Lowest level of a polyomino of 18 squares with free, attractive and repulsive walls

· · · · · A ·
· · B C D E F
· G H I J K ·
· L M N · O ·
P Q R · · · ·

In the union of these 18 unit squares, a particle has the energy ∫|∇ψ|² + ∮αψ², so that ∂ψ/∂n + αψ = 0 on the boundary. Here α = 1 along the bottom of PQR, the top of BCD and the right of N; α = −1.5 along the top of P, the right of F and the bottom of F; and α = 0 (free, or Neumann) on every other wall. Bound the lowest eigenvalue λ, in the continuum, and decide its sign. How does λ respond to a change of one wall?

Bounds are rounded outwards (lower ones down, upper ones up). Gaps come from the printed numbers.

A constant ψ gives λ ≤ (1×7 − 1.5×3)/18 = 5/36. Along a straight run of squares, the energy per unit probability is at least the lowest level of an interval with the same length and end coefficients.

direction | runs | length | α at the ends | level ≥
along x | A, O | 1 | 0, 0 | 0
along x | BCDEF | 5 | −1.5, 0 | −2.251
along x | GHIJK | 5 | 0, 0 | 0
along x | LMN | 3 | 0, 1 | 0.157
along x | PQR | 3 | 0, 0 | 0
along y | AEKO | 4 | 0, 0 | 0
along y | BHMR | 4 | 1, 1 | 0.289
along y | CIN, GLQ | 3 | 0, 1 | 0.157
along y | DJ | 2 | 0, 1 | 0.289
along y | F | 1 | −1.5, 0 | −2.631
along y | P | 1 | −1.5, 1 | −2.341

No square's two runs are cheaper than F's, so slicing gives λ ≥ −4.882.

From above, try a piecewise bilinear ψ with these corner values:

 ·  ·  ·  ·  ·  0  0  ·
 ·  ·  0  0  0  0  1  7
 ·  0  0  0  0  0  2 19
 ·  0  0  0  0  0  0  ·
 0  0  0  0  0  0  0  ·
 0  0  0  0  ·  ·  ·  ·

Summed over A to R, ∫|∇ψ|² = (4 + 0 + 0 + 0 + 16 + 1168 + 0 + 0 + 0 + 0 + 16 + 0 + 0 + 0 + 0 + 0 + 0 + 0)/6 = 602/3 and ∫ψ² = (4 + 0 + 0 + 0 + 28 + 2446 + 0 + 0 + 0 + 0 + 16 + 0 + 0 + 0 + 0 + 0 + 0 + 0)/36 = 1247/18. The integral of ψ² is 946/3 where α = −1.5 and 0 where α = 1. So λ ≤ −114/29 ≤ −3.931.

Hersch's method gives each shared edge its own number p, and adds p∫ψ² over that edge to the energy on one side and −p∫ψ² on the other, which changes nothing in total. Each square then separates into intervals with these Robin coefficients at their ends (α at walls), and λ is at least the lowest square's level. The table gives each interval's two coefficients and its ground state, with rounded constants and coordinates measured within the square, and adds up the exact levels, each rounded down.

square | x ends: ground state | y ends: ground state | level ≥
A | (0, 0): 1 | (−2.1, 0): cosh(2.16(1−y)) | −4.653
B | (0, −2.3): cosh(2.34x) | (0.2, 1): cos(0.990y − 0.20) | −5.489 + 0.979 = −4.510
C | (2.3, −2.2): sinh(2.20x + 1.9) | (−0.3, 1): sin(0.568(1−y) + 0.52) | −4.835 + 0.322 = −4.513
D | (2.2, −2.3): cosh(2.30x + 1.9) | (0, 1): cos(0.860y) | −5.295 + 0.740 = −4.555
E | (2.3, −2.8): cosh(2.80x + 1.2) | (2.4, 2.1): cos(1.79y − 0.93) | −7.852 + 3.215 = −4.637
F | (2.8, −1.5): sinh(1.45x + 0.57) | (−1.5, 0): cosh(1.62(1−y)) | −2.098 − 2.631 = −4.729
G | (0, −2.2): cosh(2.25x) | (0.5, 0): cos(0.653(1−y)) | −5.061 + 0.426 = −4.635
H | (2.2, −2.1): sinh(2.10x + 1.9) | (0.1, −0.2): cosh(0.352y + 0.29) | −4.404 − 0.125 = −4.529
I | (2.1, −2.5): cosh(2.50x + 1.2) | (2.6, 0.3): sin(1.32y + 0.47) | −6.265 + 1.750 = −4.515
J | (2.5, −2.1): sinh(2.09x + 1.2) | (0, 0): 1 | −4.387
K | (2.1, 0): cos(1.09(1−x)) | (2.1, −2.4): cosh(2.40y + 1.3) | 1.191 − 5.773 = −4.582
L | (0, −2): cosh(2.07x) | (0.6, −0.5): sinh(0.440y + 0.94) | −4.266 − 0.194 = −4.460
M | (2, −2.4): cosh(2.40x + 1.2) | (2.4, −0.1): sin(1.06y + 0.42) | −5.778 + 1.125 = −4.653
N | (2.4, 1): sin(1.56x + 0.58) | (0, −2.6): cosh(2.63y) | 2.442 − 6.903 = −4.461
O | (0, 0): 1 | (0, −2.1): cosh(2.16y) | −4.653
P | (0, −1.4): cosh(1.54x) | (1, −1.5): cosh(1.53y + 0.78) | −2.360 − 2.341 = −4.701
Q | (1.4, −2.1): cosh(2.11x + 0.80) | (1, −0.6): sinh(0.420y + 0.45) | −4.463 − 0.177 = −4.640
R | (2.1, 0): cos(1.09(1−x)) | (1, −2.4): cosh(2.42y + 0.44) | 1.191 − 5.837 = −4.646

Hence λ ≥ −4.729, set by F. Subdividing tightens this. Each row below uses the optimal p on its grid for the lower bound, and Rayleigh–Ritz with piecewise biquadratic functions for the upper one. The best trial state's kinetic energy is 4.32. Graded parts grow as 1:3:5:… from both ends.

parts per side | numbers p | functions | lower | upper | gap/kinetic energy | time
1 | 23 | 99 | −4.726 | −4.632 | 2.2% | 7 ms
2 equal | 118 | 341 | −4.713 | −4.671 | 0.97% | 20 ms
4 graded | 524 | 1257 | −4.692 | −4.681 | 0.25% | 50 ms
8 graded | 2200 | 4817 | −4.6860 | −4.6831 | 0.067% | 0.2 s
16 graded | 9008 | 18849 | −4.68418 | −4.68347 | 0.016% | 0.9 s

The attraction pulls λ below zero, which the bilinear trial state is the first to prove.

With a single wall changed, the same two methods give these enclosures of λ, for seven of the 20 walls.

wall | α | lower | upper
right of F | −1.5 → 0 | −1.383 | −1.379
right of N | 1 → 0 | −4.685 | −4.683
bottom of F | −1.5 → 0 | −2.144 | −2.143
bottom of PQR | 1 → 0 | −4.685 | −4.683
top of P | −1.5 → 0 | −4.685 | −4.683
top of BCD | 1 → 0 | −4.685 | −4.683
right of R | 0 → ∞ | −4.685 | −4.683